Rabi model with a Stark term: sixth level of a sector

A doublet (σz = ±1, σ₊ = σ₋† = |↑⟩⟨↓|) couples to an untruncated oscillator a. In units of a's quantum,
H = a†a + 0.25σz − 0.5σz a†a + 0.2(a + a†)(σ₊ + σ₋).
Enclose the sixth-lowest eigenvalue E among the states that H connects to |0,↓⟩ (no quanta).

Bounds are rounded outwards (lower ones down, upper ones up). Gaps and percentage errors come from the printed numbers.

aσ₊ annihilates |0,↓⟩, and a†σ₊ and a†σ₋ alternately generate |0,↓⟩, |1,↑⟩, |2,↓⟩, |3,↑⟩, |4,↓⟩, …. In this chain d(n) = ⟨n|H|n⟩ and β(n) = ⟨n−1|H|n⟩², counting sites from 0.
|2j,↓⟩: d(2j) = 2j − 0.25 + 0.5(2j) = 3j − 0.25, β(2j) = 0.04(2j).
|2j+1,↑⟩: d(2j+1) = (2j+1) + 0.25 − 0.5(2j+1) = j + 0.75, β(2j+1) = 0.04(2j+1).
Thus d = −0.25, 0.75, 2.75, 1.75, 5.75, 2.75, 8.75, 3.75, … and β = 0, 0.04, 0.08, 0.12, 0.16, 0.2, 0.24, 0.28, ….

For any weight q > 0, a link can lower the energy by at most qψ(n)² + (β/q)ψ(n−1)², by a completed square. So H ≥ diag R, with R(n) = d(n) − q(n) − β(n+1)/q(n+1) and q(0) = 0. For the tail, q(2j) = 0.8(2j) and q(2j+1) = 0.1(2j+1) give
R(2j) = 3j − 0.25 − 0.8(2j) − 0.4 = 1.4j − 0.65,
R(2j+1) = j + 0.75 − 0.1(2j+1) − 0.05 = 0.8j + 0.6.
Beyond site 9, R(n) ≥ R(11) = 4.6 ≥ x = 3.655, so there the pivots of H − x, eliminated inwards by p(n) = d(n) − x − β(n+1)/p(n+1), are at least q(n). From q(10) = 8, rounding down:
p(9): 1.095 − 0.4/8 → 1.045
p(8): 8.095 − 0.36/1.045 → 7.75
p(7): 0.095 − 0.32/7.75 → 0.053
p(6): 5.095 − 0.28/0.053 → −0.189
p(5): −0.905 + 0.24/0.189 → 0.364
p(4): 2.095 − 0.2/0.364 → 1.545
p(3): −1.905 − 0.16/1.545 → −2.009
p(2): −0.905 + 0.12/2.009 → −0.846
p(1): −2.905 + 0.08/0.846 → −2.811
p(0): −3.905 + 0.04/2.811 → −3.891
With five negative pivots, Sylvester's law of inertia allows at most five levels below x, so E ≥ 3.655.

Cutting the chain after site 9 can only raise each level (Ritz). At x = 3.657, rounding up:
p(9): 1.093 → 1.093
p(8): 8.093 − 0.36/1.093 → 7.764
p(7): 0.093 − 0.32/7.764 → 0.052
p(6): 5.093 − 0.28/0.052 → −0.291
p(5): −0.907 + 0.24/0.291 → −0.082
p(4): 2.093 + 0.2/0.082 → 4.533
p(3): −1.907 − 0.16/4.533 → −1.942
p(2): −0.907 + 0.12/1.942 → −0.845
p(1): −2.907 + 0.08/0.845 → −2.812
p(0): −3.907 + 0.04/2.812 → −3.892
Six are negative, so E < 3.657.

Likewise, with more digits and enough sites to converge, for levels 1 to 7:
level | uncoupled | lower | upper
1 | −0.25 | −0.2896 | −0.2894
2 | 0.75 | 0.7475 | 0.7476
3 | 1.75 | 1.6122 | 1.6123
4 | 2.75 | 2.6463 | 2.6464
5 | 2.75 | 2.8893 | 2.8894
6 | 3.75 | 3.6562 | 3.6563
7 | 4.75 | 4.6601 | 4.6602
Levels 4 and 5 stay at least 0.242 apart.

Levels 5 to 7 have the mean spacing D ≈ 0.885. Each row is a separate certificate, whose pivots keep more digits than the worked ones.
last site kept | lower (pivots) | upper (chain cut there) | gap/D | time
5 | 3.00 (tail) | 5.86 | 3.2 | 3 ms
6 | 3.00 (tail) | 5.86 | 3.2 | 3 ms
7 | 3.647 | 3.698 | 0.058 | 4 ms
8 | 3.6559 | 3.6580 | 0.0024 | 4 ms
10 | 3.6562349 | 3.6562373 | 2.7e-6 | 3 ms
11 | 3.656236026 | 3.656236056 | 3.4e-8 | 3 ms
(tail): set by the least R further out.

The uncertified eigenvector's largest weight is 98% on |7,↑⟩, with ⟨a†a⟩ ≈ 6.99 and ⟨σz⟩ ≈ 0.970. Second-order perturbation theory about site 7 gives 3.75 − 0.28/5 − 0.32/8 ≈ 3.6540, which is too low by 0.25% of D.